Free fermions in disguise: an open chain of seven spins with multi-spin terms

Each site has a spin ½ with Pauli matrices X, Y, Z, and a string is a product of these. Enclose the lowest eigenvalue E₀ of
  (a) H = −2X₁ − Z₁X₂ − Z₁Z₂X₃ − Z₁Z₂Z₃X₄ − Z₃Z₄X₅ − Z₄Z₅X₆ − Z₄Z₅Z₆X₇
  (b) H = −X₁ − Z₁X₂ − Z₁Z₂X₃ − Z₁Z₂Z₃X₄ − Z₃Z₄X₅ − Z₄Z₅X₆ − Z₄Z₅Z₆X₇
  (c) H = −2X₁ − 3Z₁X₂ − Z₁Z₂X₃ − 2Z₁Z₂Z₃X₄ − Z₃Z₄X₅ − 3Z₄Z₅X₆ − 3Z₄Z₅Z₆X₇
  (d) H = −2X₁ − Z₁X₂ − 2Z₁Z₂X₃ − Z₁Z₂Z₃X₄ − 2Z₃Z₄X₅ − 2Z₄Z₅X₆ − Z₄Z₅Z₆X₇

Bounds, including intermediate ones, are rounded outwards (lower ones down, upper ones up). Percentages come from the rounded numbers as printed.

(a) A sum Σ aP of mutually anticommuting strings squares to Σ a², so it is at least −√(Σ a²). Splitting the terms into such groups,
  −2X₁ − Z₁X₂ − Z₁Z₂X₃ − Z₁Z₂Z₃X₄ ≥ −√(4 + 1 + 1 + 1) = −√7
  −Z₃Z₄X₅ − Z₄Z₅X₆ − Z₄Z₅Z₆X₇ ≥ −√(1 + 1 + 1) = −√3
and E₀ ≥ −√3 − √7 ≥ −4.3779.

Among earlier terms, the j-th anticommutes with just those from number k on, where k = 1, 1, 1, 3, 4, 4 for j = 2 to 7. As k never falls, the anticommutation graph is a unit interval graph, with no claw and no chordless cycle beyond triangles. By the theorem of Fendley and of Elman, Chapman and Flammia, the levels are then all the sums Σ ±ε, where the 1/ε² are the roots of Q(u), the sum over commuting subsets of terms of Π(−u·coefficient²). Let Qⱼ be Q for the first j terms. A subset either omits the j-th term or omits its neighbours. From Q₀ = 1,
  Q₁ = Q₀ − 4uQ₀ = 1 − 4u
  Q₂ = Q₁ − uQ₀ = 1 − 5u
  Q₃ = Q₂ − uQ₀ = 1 − 6u
  Q₄ = Q₃ − uQ₀ = 1 − 7u
  Q₅ = Q₄ − uQ₂ = 1 − 8u + 5u²
  Q₆ = Q₅ − uQ₃ = 1 − 9u + 11u²
  Q₇ = Q₆ − uQ₃ = 1 − 10u + 17u²
So x = ε² is a root of x² − 10x + 17:
  ε² = 5 − 2√2, so 1.473 < ε < 1.474
  ε² = 5 + 2√2, so 2.797 < ε < 2.798

Hence E₀ ≥ −1.474 − 2.798 = −4.272 and E₀ ≤ −4.270, with a gap of at least 2.946 to the next distinct level. Numerically (uncertified) E₀ ≈ −4.2716, so the first bound was 2.5% too low.

(b) Grouping the terms,
  −X₁ − Z₁X₂ − Z₁Z₂X₃ ≥ −√(1 + 1 + 1) = −√3
  −Z₁Z₂Z₃X₄ − Z₃Z₄X₅ − Z₄Z₅X₆ − Z₄Z₅Z₆X₇ ≥ −√(1 + 1 + 1 + 1) = −2
and E₀ ≥ −2 − √3 ≥ −3.7321.

From Q₀ = 1,
  Q₁ = Q₀ − uQ₀ = 1 − u
  Q₂ = Q₁ − uQ₀ = 1 − 2u
  Q₃ = Q₂ − uQ₀ = 1 − 3u
  Q₄ = Q₃ − uQ₀ = 1 − 4u
  Q₅ = Q₄ − uQ₂ = 1 − 5u + 2u²
  Q₆ = Q₅ − uQ₃ = 1 − 6u + 5u²
  Q₇ = Q₆ − uQ₃ = 1 − 7u + 8u²
So x = ε² is a root of x² − 7x + 8:
  ε² = 7/2 − √17/2, so 1.199 < ε < 1.2
  ε² = 7/2 + √17/2, so 2.358 < ε < 2.359

Hence E₀ ≥ −1.2 − 2.359 = −3.559 and E₀ ≤ −3.557, with a gap of at least 2.398 to the next distinct level. Numerically E₀ ≈ −3.5576, so the first bound was 4.9% too low.

(c) Grouping the terms,
  −2X₁ − 3Z₁X₂ − Z₁Z₂X₃ ≥ −√(4 + 9 + 1) = −√14
  −2Z₁Z₂Z₃X₄ − Z₃Z₄X₅ − 3Z₄Z₅X₆ − 3Z₄Z₅Z₆X₇ ≥ −√(4 + 1 + 9 + 9) = −√23
and E₀ ≥ −√14 − √23 ≥ −8.5375.

From Q₀ = 1,
  Q₁ = Q₀ − 4uQ₀ = 1 − 4u
  Q₂ = Q₁ − 9uQ₀ = 1 − 13u
  Q₃ = Q₂ − uQ₀ = 1 − 14u
  Q₄ = Q₃ − 4uQ₀ = 1 − 18u
  Q₅ = Q₄ − uQ₂ = 1 − 19u + 13u²
  Q₆ = Q₅ − 9uQ₃ = 1 − 28u + 139u²
  Q₇ = Q₆ − 9uQ₃ = 1 − 37u + 265u²
So x = ε² is a root of x² − 37x + 265:
  ε² = 37/2 − √309/2, so 3.116 < ε < 3.117
  ε² = 37/2 + √309/2, so 5.223 < ε < 5.224

Hence E₀ ≥ −3.117 − 5.224 = −8.341 and E₀ ≤ −8.339, with a gap of at least 6.232 to the next distinct level. Numerically E₀ ≈ −8.3401, so the first bound was 2.4% too low.

(d) Grouping the terms,
  −2X₁ − Z₁X₂ − 2Z₁Z₂X₃ ≥ −√(4 + 1 + 4) = −3
  −Z₁Z₂Z₃X₄ − 2Z₃Z₄X₅ − 2Z₄Z₅X₆ − Z₄Z₅Z₆X₇ ≥ −√(1 + 4 + 4 + 1) = −√10
and E₀ ≥ −3 − √10 ≥ −6.1623.

From Q₀ = 1,
  Q₁ = Q₀ − 4uQ₀ = 1 − 4u
  Q₂ = Q₁ − uQ₀ = 1 − 5u
  Q₃ = Q₂ − 4uQ₀ = 1 − 9u
  Q₄ = Q₃ − uQ₀ = 1 − 10u
  Q₅ = Q₄ − 4uQ₂ = 1 − 14u + 20u²
  Q₆ = Q₅ − 4uQ₃ = 1 − 18u + 56u²
  Q₇ = Q₆ − uQ₃ = 1 − 19u + 65u²
So x = ε² is a root of x² − 19x + 65:
  ε² = 19/2 − √101/2, so 2.115 < ε < 2.116
  ε² = 19/2 + √101/2, so 3.811 < ε < 3.812

Hence E₀ ≥ −2.116 − 3.812 = −5.928 and E₀ ≤ −5.926, with a gap of at least 4.23 to the next distinct level. Numerically E₀ ≈ −5.9266, so the first bound was 4.0% too low.